A parabolic quantum dot with Dresselhaus coupling in a magnetic field

An electron in the continuum plane has H = ½π² + 2r² + (1/3)(σ_xπ_x − σ_yπ_y) − 0.1σ_z, with π = p + 1.5(−y, x) for a field B = 3, Pauli matrices σ and ħ = m = e = 1. Enclose E, the second level with J = L_z − σ_z/2 = 1/2.

Bounds, including intermediate ones, are rounded outwards (lower ones down, upper ones up). Relative gaps and percentages come from the printed numbers.

The Fock–Darwin frequencies are Ω = √(4 + 2.25) = 2.5 and Ω ± B/2 = 4 and 1. With n₊ and n₋ circular quanta, L_z = n₊ − n₋ and the energy is 2.5 + 4n₊ + n₋ − 0.1σ_z. The coupling raises n₊ while turning ↓ to ↑, with the squared element (1/3·4)²(n₊ + 1)/2.5 = (32/45)(n₊ + 1), and raises n₋ while turning ↑ to ↓, with (2/45)(n₋ + 1). The sector is a chain with energies aᵢ and bonds bᵢ from i to i + 1:
i | n₊, n₋, spin | aᵢ | bᵢ²
0 | 0, 0, ↓ | 2.6 | 32/45
1 | 1, 0, ↑ | 6.4 | 2/45
2 | 1, 1, ↓ | 7.6 | 64/45
3 | 2, 1, ↑ | 11.4 | 4/45
4 | 2, 2, ↓ | 12.6 | 32/15
5 | 3, 2, ↑ | 16.4 | 2/15
6 | 3, 3, ↓ | 17.6 | 128/45
7 | 4, 3, ↑ | 21.4 | 8/45

Cutting the chain gives upper bounds. For lower bounds, Cauchy–Schwarz trades each bond b of the tail for shifts −w and −b²/w of its two sites. If the tail then stays above ε, there are at most as many levels below ε as negative pivots dᵢ = aᵢ − ε − bᵢ²/dᵢ₊₁.

Keep 3 sites, with w alternating between 0.3 and 0.016 from b₂ on. Site 3 becomes 11.4 − 0.016 − (64/45)/0.3 ≥ 6.643, and site 4 becomes 12.6 − 0.3 − (4/45)/0.016 ≥ 6.744. Every two sites these rise by 2.6 and 2.2. At ε = 6.523:
  d₂ = 1.077 − 0.3 ≈ 0.777
  d₁ = −0.123 − (2/45)/0.777 ≈ −0.1802
  d₀ = −3.923 + (32/45)/0.1802 ≈ 0.023
With one negative pivot, E ≥ 6.523. The plain cut at ε = 6.539 has
  d₂ = 1.061
  d₁ = −0.139 − (2/45)/1.061 ≈ −0.18089
  d₀ = −3.939 + (32/45)/0.18089 ≈ −0.0078
With two negative pivots, E ≤ 6.539.

Keep 6 sites, with w alternating between 0.013 and 0.2 from b₅ on. Site 6 becomes 17.6 − 0.2 − (2/15)/0.013 ≥ 7.1435897435, and site 7 becomes 21.4 − 0.013 − (128/45)/0.2 ≥ 7.1647777777. Every two sites these rise by 1.6 and 1.4. At ε = 6.5244354918:
  d₅ = 9.8755645082 − 0.013 ≈ 9.8625645
  d₄ = 6.0755645082 − (32/15)/9.8625645 ≈ 5.85925836
  d₃ = 4.8755645082 − (4/45)/5.85925836 ≈ 4.8603938358
  d₂ = 1.0755645082 − (64/45)/4.8603938358 ≈ 0.78294990324
  d₁ = −0.1244354918 − (2/45)/0.78294990324 ≈ −0.181200866265
  d₀ = −3.9244354918 + (32/45)/0.181200866265 ≈ 0.0000000022
With one negative pivot, E ≥ 6.5244354918. The plain cut at ε = 6.5244354948 has
  d₅ = 9.8755645052
  d₄ = 6.0755645052 − (32/15)/9.875565 ≈ 5.8595431
  d₃ = 4.8755645052 − (4/45)/5.8595431 ≈ 4.86039457004
  d₂ = 1.0755645052 − (64/45)/4.86039457004 ≈ 0.782949944442
  d₁ = −0.1244354948 − (2/45)/0.782949944442 ≈ −0.181200866277
  d₀ = −3.9244354948 + (32/45)/0.181200866277 ≈ −0.0000000011
With two negative pivots, E ≤ 6.5244354948.

In exact arithmetic, with gaps relative to the oscillator energy 2.5:
sites | first w | lower | upper | relative gap | seconds
2 | 0.059 | 6.522 | 6.579 | 0.023 | 0.04
3 | 0.3 | 6.523 | 6.539 | 0.0064 | 0.04
4 | 0.016 | 6.524432 | 6.524495 | 2.5e-5 | 0.04
5 | 0.22 | 6.5244354 | 6.5244376 | 8.8e-7 | 0.05
6 | 0.013 | 6.5244354918 | 6.5244354948 | 1.2e-9 | 0.04

The eigenstate's weights on sites 0 to 5 are about 0.0411, 0.8904, 0.0645, 0.0039, 1.0e-5 and 2.2e-7 (uncertified). They give ⟨σ_z⟩ ≈ 0.789. Second-order perturbation theory from site 1 gives 6.4 + (32/45)/3.8 − (2/45)/1.2 ≈ 6.5501, which is above the best upper bound by 1.0% of 2.5.

The lowest level at six values of J:
J | without the coupling | lower | upper
3/2 | 6.6 | 6.25607 | 6.25608
1/2 | 2.6 | 2.42089 | 2.42090
−1/2 | 2.4 | 2.35955 | 2.35956
−3/2 | 3.4 | 3.32185 | 3.32186
−5/2 | 4.4 | 4.28640 | 4.28641
−7/2 | 5.4 | 5.25283 | 5.25284
Of these, J = −1/2 is the lowest. Any other J has n₊ ≥ 2 or n₋ ≥ 4, so its quanta carry at least 4. Completing squares with a share 0.2 of that energy absorbs the coupling, and leaves at least 2.5 + 0.8·4 + min(0.1 − (8/45)/0.2, −0.1 − (2/45)/0.2) ≥ 4.911, so J = −1/2 is the ground state.